Both bounds from the moments of r₁₂: a two-electron ion of nuclear charge 6 in two dimensions

In the 2D continuum, two particles around a fixed centre have, in scaled units of 36 hartrees,
H = p₁²/2 + p₂²/2 − 1/r₁ − 1/r₂ + V, with V = 1/(6r₁₂).
Bound the lowest energy E.

Final and intermediate bounds are rounded outwards (lower ones down, upper ones up), with their terms rounded in the safe direction and Δ down. Gaps come from the printed bounds.

1. The bare state. Without V the ground state is φ = exp(−2r₁ − 2r₂), at −4, and the next level is 16/9 higher. That alone gives E ≥ −4. Convolving the two clouds gives u = r₁₂ the moments ⟨uᵏ⟩ = (1/2)ᵏΓ(1 + k/2)Γ(3 + k/2)/(2Γ(1)), so
⟨1/u⟩ = 3π/4 ≈ 2.35619, ⟨u⟩ = 15π/64 ≈ 0.736311, ⟨u²⟩ = 3/4, ⟨u³⟩ = 315π/1024 ≈ 0.966408, ⟨u⁴⟩ = 3/2, ⟨u⁵⟩ = 14175π/16384 ≈ 2.71802.

2. Lower bounds. For any f(u), write ⟨f⟩φ as fφ plus a part orthogonal to φ. A state's overlap with the first is limited by its ⟨V⟩, and with the second by its excitation energy, through Cauchy–Schwarz. So E ≥ −4 + Δ whenever 0 < Δ < 16/9 and ⟨f⟩²/Δ ≥ ⟨f²/V⟩ + Var f/(16/9 − Δ).
f = 1 is Bazley's choice: ⟨1/V⟩ ≤ 4.4179 allows Δ = 0.2263, so E ≥ −3.7737.
f = 1 − 0.48u: f² = 1 − 0.96u + 0.2304u², ⟨f⟩ ≥ 0.64657, ⟨f²/V⟩ ≤ 1.4339 and Var f ≤ 0.04789. As 0.64657²/0.2851 ≥ 1.4339 + 0.04789/(16/9 − 0.2851), E ≥ −3.7149.
f = 1 − 0.94u + 0.24u²: f² = 1 − 1.88u + 1.3636u² − 0.4512u³ + 0.0576u⁴, ⟨f⟩ ≥ 0.48786, ⟨f²/V⟩ ≤ 0.74318 and Var f ≤ 0.05078. As 0.48786²/0.3060 ≥ 0.74318 + 0.05078/(16/9 − 0.3060), E ≥ −3.694.

3. Upper bounds. The trial state g(u)φ lies ⟨g′² + Vg²⟩/⟨g²⟩ above −4.
g = 1: E ≤ −4 + 0.39270 = −3.6073.
g = 1 + 0.13u: g² = 1 + 0.26u + 0.0169u² and g′² = 0.0169, so E ≤ −4 + (0.0169 + 0.43811)/1.2041 ≤ −3.6221.
A quadratic term would gain less than 0.0006 (uncertified).

4. A local energy, for comparison. With ρ² = r₁² + r₂², ψ = φ·e^(0.0785ρ) has Hψ/ψ = −4 − 0.0785²/2 + 0.157(r₁ + r₂)/ρ − 0.11775/ρ + V. Since ρ ≤ r₁ + r₂ and r₁₂ ≤ √2·ρ, E ≥ −4 − 0.0785²/2 + 0.157 ≥ −3.8461.

Result: −3.694 ≤ E ≤ −3.6221. Relative to the trial energy's rise above step 1, 0.3779, the gaps are 40.1% (constant f), 24.6% (linear f), 19.0% (quadratic f) and 59.3% (local energy).

Second case. Two particles around a fixed centre have, in scaled units of 100 hartrees,
H = p₁²/2 + p₂²/2 − 1/r₁ − 1/r₂ + V, with V = 1/(10r₁₂).

1. The bare state. As in the last case.

2. Lower bounds. Now E ≥ −4 + Δ whenever 0 < Δ < 16/9 and ⟨f⟩²/Δ ≥ ⟨f²/V⟩ + Var f/(16/9 − Δ).
f = 1 is Bazley's choice: ⟨1/V⟩ ≤ 7.3632 allows Δ = 0.1358, so E ≥ −3.8642.
f = 1 − 0.5u: f² = 1 − u + 0.25u², ⟨f⟩ ≥ 0.63184, ⟨f²/V⟩ ≤ 2.2792 and Var f ≤ 0.05197. As 0.63184²/0.1727 ≥ 2.2792 + 0.05197/(16/9 − 0.1727), E ≥ −3.8273.
f = 1 − u + 0.27u²: f² = 1 − 2u + 1.54u² − 0.54u³ + 0.0729u⁴, ⟨f⟩ ≥ 0.46618, ⟨f²/V⟩ ≤ 1.1273 and Var f ≤ 0.05254. As 0.46618²/0.1872 ≥ 1.1273 + 0.05254/(16/9 − 0.1872), E ≥ −3.8128.

3. Upper bounds. The trial state g(u)φ lies ⟨g′² + Vg²⟩/⟨g²⟩ above −4.
g = 1: E ≤ −4 + 0.23562 ≤ −3.7643.
g = 1 + 0.08u: g² = 1 + 0.16u + 0.0064u² and g′² = 0.0064, so E ≤ −4 + (0.0064 + 0.25210)/1.1226 ≤ −3.7697.
A quadratic term would gain less than 0.0004 (uncertified).

4. A local energy, for comparison. With ρ² = r₁² + r₂², ψ = φ·e^(0.0471ρ) has Hψ/ψ = −4 − 0.0471²/2 + 0.0942(r₁ + r₂)/ρ − 0.07065/ρ + V. Since ρ ≤ r₁ + r₂ and r₁₂ ≤ √2·ρ, E ≥ −4 − 0.0471²/2 + 0.0942 ≥ −3.9070.

Result: −3.8128 ≤ E ≤ −3.7697. Relative to the trial energy's rise above step 1, 0.2303, the gaps are 41.0% (constant f), 25.0% (linear f), 18.7% (quadratic f) and 59.6% (local energy).

Third case. Two particles around a fixed centre have, in scaled units of 400 hartrees,
H = p₁²/2 + p₂²/2 − 1/r₁ − 1/r₂ + V, with V = 1/(20r₁₂).

1. The bare state. As in the last case.

2. Lower bounds. Now E ≥ −4 + Δ whenever 0 < Δ < 16/9 and ⟨f⟩²/Δ ≥ ⟨f²/V⟩ + Var f/(16/9 − Δ).
f = 1 is Bazley's choice: ⟨1/V⟩ ≤ 14.727 allows Δ = 0.06790, so E ≥ −3.9321.
f = 1 − 0.5u: f² = 1 − u + 0.25u², ⟨f⟩ ≥ 0.63184, ⟨f²/V⟩ ≤ 4.5583 and Var f ≤ 0.05197. As 0.63184²/0.08699 ≥ 4.5583 + 0.05197/(16/9 − 0.08699), E ≥ −3.91301.
f = 1 − u + 0.27u²: f² = 1 − 2u + 1.54u² − 0.54u³ + 0.0729u⁴, ⟨f⟩ ≥ 0.46618, ⟨f²/V⟩ ≤ 2.2545 and Var f ≤ 0.05254. As 0.46618²/0.09507 ≥ 2.2545 + 0.05254/(16/9 − 0.09507), E ≥ −3.90493.

3. Upper bounds. The trial state g(u)φ lies ⟨g′² + Vg²⟩/⟨g²⟩ above −4.
g = 1: E ≤ −4 + 0.11781 = −3.88219.
g = 1 + 0.04u: g² = 1 + 0.08u + 0.0016u² and g′² = 0.0016, so E ≤ −4 + (0.0016 + 0.12187)/1.0601 ≤ −3.88352.
A quadratic term would gain less than 0.0002 (uncertified).

4. A local energy, for comparison. With ρ² = r₁² + r₂², ψ = φ·e^(0.0235ρ) has Hψ/ψ = −4 − 0.0235²/2 + 0.047(r₁ + r₂)/ρ − 0.03525/ρ + V. Since ρ ≤ r₁ + r₂ and r₁₂ ≤ √2·ρ, E ≥ −4 − 0.0235²/2 + 0.047 ≥ −3.95328.

Result: −3.90493 ≤ E ≤ −3.88352. Relative to the trial energy's rise above step 1, 0.11648, the gaps are 41.7% (constant f), 25.3% (linear f), 18.4% (quadratic f) and 59.9% (local energy).

Fourth case. Two particles around a fixed centre have, in scaled units of 25 hartrees,
H = p₁²/2 + p₂²/2 − 1/r₁ − 1/r₂ + V, with V = 1/(5r₁₂).

1. The bare state. As in the last case.

2. Lower bounds. Now E ≥ −4 + Δ whenever 0 < Δ < 16/9 and ⟨f⟩²/Δ ≥ ⟨f²/V⟩ + Var f/(16/9 − Δ).
f = 1 is Bazley's choice: ⟨1/V⟩ ≤ 3.6816 allows Δ = 0.2716, so E ≥ −3.7284.
f = 1 − 0.47u: f² = 1 − 0.94u + 0.2209u², ⟨f⟩ ≥ 0.65393, ⟨f²/V⟩ ≤ 1.2240 and Var f ≤ 0.04592. As 0.65393²/0.3404 ≥ 1.2240 + 0.04592/(16/9 − 0.3404), E ≥ −3.6596.
f = 1 − 0.9u + 0.23u²: f² = 1 − 1.8u + 1.27u² − 0.414u³ + 0.0529u⁴, ⟨f⟩ ≥ 0.50982, ⟨f²/V⟩ ≤ 0.68217 and Var f ≤ 0.04649. As 0.50982²/0.3634 ≥ 0.68217 + 0.04649/(16/9 − 0.3634), E ≥ −3.6366.

3. Upper bounds. The trial state g(u)φ lies ⟨g′² + Vg²⟩/⟨g²⟩ above −4.
g = 1: E ≤ −4 + 0.47124 ≤ −3.5287.
g = 1 + 0.16u: g² = 1 + 0.32u + 0.0256u² and g′² = 0.0256, so E ≤ −4 + (0.0256 + 0.53901)/1.2548 ≤ −3.5500.
A quadratic term would gain less than 0.0008 (uncertified).

4. A local energy, for comparison. With ρ² = r₁² + r₂², ψ = φ·e^(0.0942ρ) has Hψ/ψ = −4 − 0.0942²/2 + 0.1884(r₁ + r₂)/ρ − 0.1413/ρ + V. Since ρ ≤ r₁ + r₂ and r₁₂ ≤ √2·ρ, E ≥ −4 − 0.0942²/2 + 0.1884 ≥ −3.8161.

Result: −3.6366 ≤ E ≤ −3.5500. Relative to the trial energy's rise above step 1, 0.45, the gaps are 39.6% (constant f), 24.4% (linear f), 19.2% (quadratic f) and 59.1% (local energy).